⁸³Nb in the g9/2–d5/2 shell model with a surface delta force

⁸³Nb is modelled as one proton and two neutrons outside an inert ⁸⁰Zr core, in the finite basis of the orbits 0g9/2 and 1d5/2 at ε = 0 and 3 MeV. They interact only through the surface delta force −4πA δ(Ω₁₂), with all radial integrals set to 1 and A = 0.3 MeV for pairs of isospin 0 and 0.2 MeV for isospin 1. Bound the ground-state energy E, the lowest of 172 levels.

Bounds are rounded outwards (lower ones down, upper ones up). Gaps come from the printed numbers.

Diagonal elements of the interaction V, in MeV:
g9/2–g9/2, J = 0…9: −1.00, −0.77, −0.24, −0.34, −0.13, −0.27, −0.07, −0.30, −0.04, −0.54
g9/2–d5/2, J = 2…7: −0.57, −0.49, −0.06, −0.53, −0.01, −0.94 (T = 0) and −0.57, 0, −0.21, 0, −0.10, 0 (T = 1)
d5/2–d5/2, J = 0…5: −0.60, −0.49, −0.14, −0.27, −0.06, −0.43
Between J = 0 pairs in g9/2, d5/2, V ≈ [−1.00, −0.77; −0.77, −0.60].

Average over all determinants of protons (g9/2)¹, neutrons (g9/2)². Pair counts times means of the unrounded V, isospin 0 then 1, are 1.1·(−0.409) + 1.9·(−0.111) for g9/2–g9/2. With Σε = 0, this centroid gives E ≤ −0.66.

H is the sum over 3 pairs of V + (ε₁ + ε₂)/2, whose lowest eigenvalues, with their (J, T), are at least −1.169 (0, 1), −0.884 (1, 0), −0.552 (7, 0) and −0.545 (9, 0). So E ≥ 3·(−1.169) ≥ −3.51.

Minimizing ⟨H⟩ over two-body density matrices that obey necessary conditions gives a lower bound. Coupled to good angular momentum, the matrix has 44 entries, with ⟨T²⟩ ≥ 3/4. D, Q and G require ⟨O†O⟩ ≥ 0 for O = aa, a†a† and a†a, and T1 and T2 require ⟨O†O + OO†⟩ ≥ 0 for a†a†a† and a†a†a, in blocks labelled by the rank and isospin of O. Where a row's optimum clearly violates a block not yet imposed, one is named.
conditions | blocks, largest size | E ≥ | gap | violated eigenvalue | time
D | 16, 3 | −3.51 | 105% | G(1, 0): −0.14 | 20 ms
DQ | 32, 3 | −3.51 | 105% | G(1, 0): −0.14 | 60 ms
DG | 36, 4 | −2.64 | 42% | T2(5/2, 1/2): −0.020 | 60 ms
DQG | 52, 4 | −2.64 | 42% | T2(5/2, 1/2): −0.020 | 70 ms
+T1 | 76, 16 | −2.64 | 42% | T2(5/2, 1/2): −0.020 | 0.2 s
+T2 | 103, 50 | −2.57 | 37% | – | 1 s
From above, Hartree–Fock (0.2 s) gives −1.36 and diagonalization (172 states, 10 ms) gives −2.05. So −2.57 ≤ E ≤ −2.05 MeV, with the lower bound from the +T2 row, whose own certificate isn't printed. Gaps to that upper bound are shares of 1.39 MeV, the trial state's gain below the centroid.

In the trial state, the DQG certificate's squares make up its gap of 0.59 MeV (G 68%, D 32%). Of its 20 G blocks, these matter most. Listed, from unrounded values, are the lowest eigenvalue at the DQ optimum, the MeV lost if the block is dropped, its squares' value in the trial state, and the main transitions in its leading square.
block | eigenvalue | loss | value | transitions
(3, 0) | −0.14 | 0.051 | 0.15 | 42% d5/2→g9/2, 29% d5/2→d5/2, 27% g9/2→g9/2
(5, 0) | −0.14 | 0.026 | 0.13 | 82% g9/2→g9/2, 18% d5/2→d5/2
(7, 0) | −0.14 | 0.011 | 0.08 | 50% g9/2→g9/2, 48% d5/2→g9/2

The orbits' occupations (uncertified), and the number of pairs in the fullest J = 0 isotriplet, with I the total spin:
optimum | g9/2 | d5/2 | pairs | ⟨I²⟩
DQ | 2.86 | 0.14 | 3.00 | −72.1
DQG | 2.90 | 0.10 | 1.50 | 10.7
+T1 | 2.90 | 0.10 | 1.50 | 10.7
+T2 | 2.90 | 0.10 | 1.50 | 8.2
Hartree–Fock | 3.00 | 0 | 0.30 | 33.8
diagonalization | 2.93 | 0.07 | 0.98 | 24.8

With ⟨H⟩ ≤ −2.05 added, the last rung proves that the lowest state has, on average, 2.48 to 3.00 nucleons in g9/2 and 0.00 to 0.52 in d5/2.